³⁵Cl in the d3/2–f7/2 shell model with a Gaussian force

³⁵Cl is modelled as one proton and two neutrons outside an inert ³²S core, in the finite basis of the orbits 0d3/2 and 0f7/2 at ε = 0 and 2.9 MeV. They interact only through the force v exp(−r₁₂²/(0.6 b)²), for oscillator orbitals of length b, with v = −60, −60, 12 and 12 MeV in triplet-even, singlet-even, triplet-odd and singlet-odd states. Bound the ground-state energy E, the lowest of 90 levels.

Bounds are rounded outwards (lower ones down, upper ones up). Gaps come from the printed numbers.

Diagonal elements of the interaction V, in MeV:
d3/2–d3/2, J = 0…3: −1.27, −0.85, −0.27, −1.13
d3/2–f7/2, J = 2…5: −1.82, −0.73, −0.46, −1.08 (T = 0) and 0.14, −0.16, 0.04, −0.89 (T = 1)
f7/2–f7/2, J = 0…7: −1.68, −0.85, −0.42, −0.49, −0.22, −0.52, −0.13, −1.13
Between J = 0 pairs in d3/2, f7/2, V ≈ [−1.27, −1.47; −1.47, −1.68].

Average over all determinants of protons (d3/2)¹, neutrons (d3/2)². Pair counts times means of the unrounded V, isospin 0 then 1, are 1.25·(−1.0477) + 1.75·(−0.4395) for d3/2–d3/2. With Σε = 0, this centroid gives E ≤ −2.07.

H is the sum over 3 pairs of V + (ε₁ + ε₂)/2, whose lowest eigenvalues, with their (J, T), are at least −1.954 (0⁺, 1), −1.158 (3⁺, 0), −1.055 (1⁺, 0) and −0.368 (2⁻, 0). So E ≥ 3·(−1.954) ≥ −5.87.

Minimizing ⟨H⟩ over two-body density matrices that obey necessary conditions gives a lower bound. Coupled to good angular momentum, the matrix has 24 entries, with ⟨T²⟩ ≥ 3/4. D, Q and G require ⟨O†O⟩ ≥ 0 for O = aa, a†a† and a†a, and T1 and T2 require ⟨O†O + OO†⟩ ≥ 0 for a†a†a† and a†a†a, in blocks labelled by the rank, parity and isospin of O. Where a row's optimum clearly violates a block not yet imposed, one is named.
conditions | blocks, largest size | E ≥ | gap | violated eigenvalue | time
D | 16, 2 | −5.87 | 126% | G(1⁺, 0): −0.31 | 10 ms
DQ | 32, 2 | −5.87 | 126% | G(1⁺, 0): −0.31 | 20 ms
DG | 40, 2 | −4.35 | 36% | T2(5/2⁺, 1/2): −0.013 | 20 ms
DQG | 56, 2 | −4.35 | 36% | T2(5/2⁺, 1/2): −0.013 | 30 ms
+T1 | 89, 7 | −4.35 | 36% | T2(5/2⁺, 1/2): −0.013 | 90 ms
+T2 | 128, 20 | −4.25 | 30% | – | 0.2 s
From above, Hartree–Fock (0.1 s) gives −2.73 and diagonalization in the better parity sector (46 states, 10 ms) gives −3.75. So −4.25 ≤ E ≤ −3.75 MeV, with the lower bound from the +T2 row, whose own certificate isn't printed. Gaps to that upper bound are shares of 1.68 MeV, the trial state's gain below the centroid.

In the trial state, the DQG certificate's squares make up its gap of 0.60 MeV (D 53%, G 47%). Of its 24 G blocks, these matter most. Listed, from unrounded values, are the lowest eigenvalue at the DQ optimum, the MeV lost if the block is dropped, its squares' value in the trial state, and the main transitions in its leading square.
block | eigenvalue | loss | value | transitions
(1⁺, 0) | −0.31 | 0.057 | 0.03 | 96% f7/2→f7/2
(3⁻, 0) | −0.07 | 0.044 | 0.07 | 95% f7/2→d3/2, 5% d3/2→f7/2
(3⁺, 0) | −0.31 | 0.033 | 0.09 | 91% f7/2→f7/2, 9% d3/2→d3/2
(5⁻, 0) | −0.07 | 0.017 | 0.03 | 94% f7/2→d3/2, 6% d3/2→f7/2
(4⁻, 0) | −0.07 | 0.0091 | 0.06 | 96% f7/2→d3/2

The orbits' occupations (uncertified), and the number of pairs in the fullest J = 0 isotriplet, with I the total spin:
optimum | d3/2 | f7/2 | pairs | ⟨I²⟩
DQ | 2.47 | 0.53 | 3.00 | −17.6
DQG | 2.75 | 0.25 | 1.65 | 0.2
+T1 | 2.75 | 0.25 | 1.65 | 0.2
+T2 | 2.78 | 0.22 | 1.68 | 0.1
Hartree–Fock | 3.00 | 0 | 0.75 | 7.0
diagonalization | 2.84 | 0.16 | 1.22 | 3.8
The +T2 optimum is still no state, as an odd number of nucleons has ⟨I²⟩ ≥ 3/4.

The lowest level of each of these spins, with the same H, has these two lower bounds and upper bound:
I | DQG | +T2 | E ≤
1/2 | −4.35 | −4.24 | −1.86
3/2 | −4.31 | −4.17 | −3.75
5/2 | −4.18 | −3.84 | −2.03
7/2 | −3.58 | −3.29 | −2.16
9/2 | −2.73 | −2.49 | 0.58
11/2 | −1.66 | −1.50 | 0.88
13/2 | −0.38 | −0.33 | −0.10
These figures can't order I = 1/2 or 5/2 against I = 3/2. Above the I = 3/2 level, I = 7/2 lies at 0.46 to 2.01, I = 13/2 lies at 3.42 to 4.07 and I = 9/2 lies at 1.26 to 4.75 MeV, and I = 11/2 lies above it too.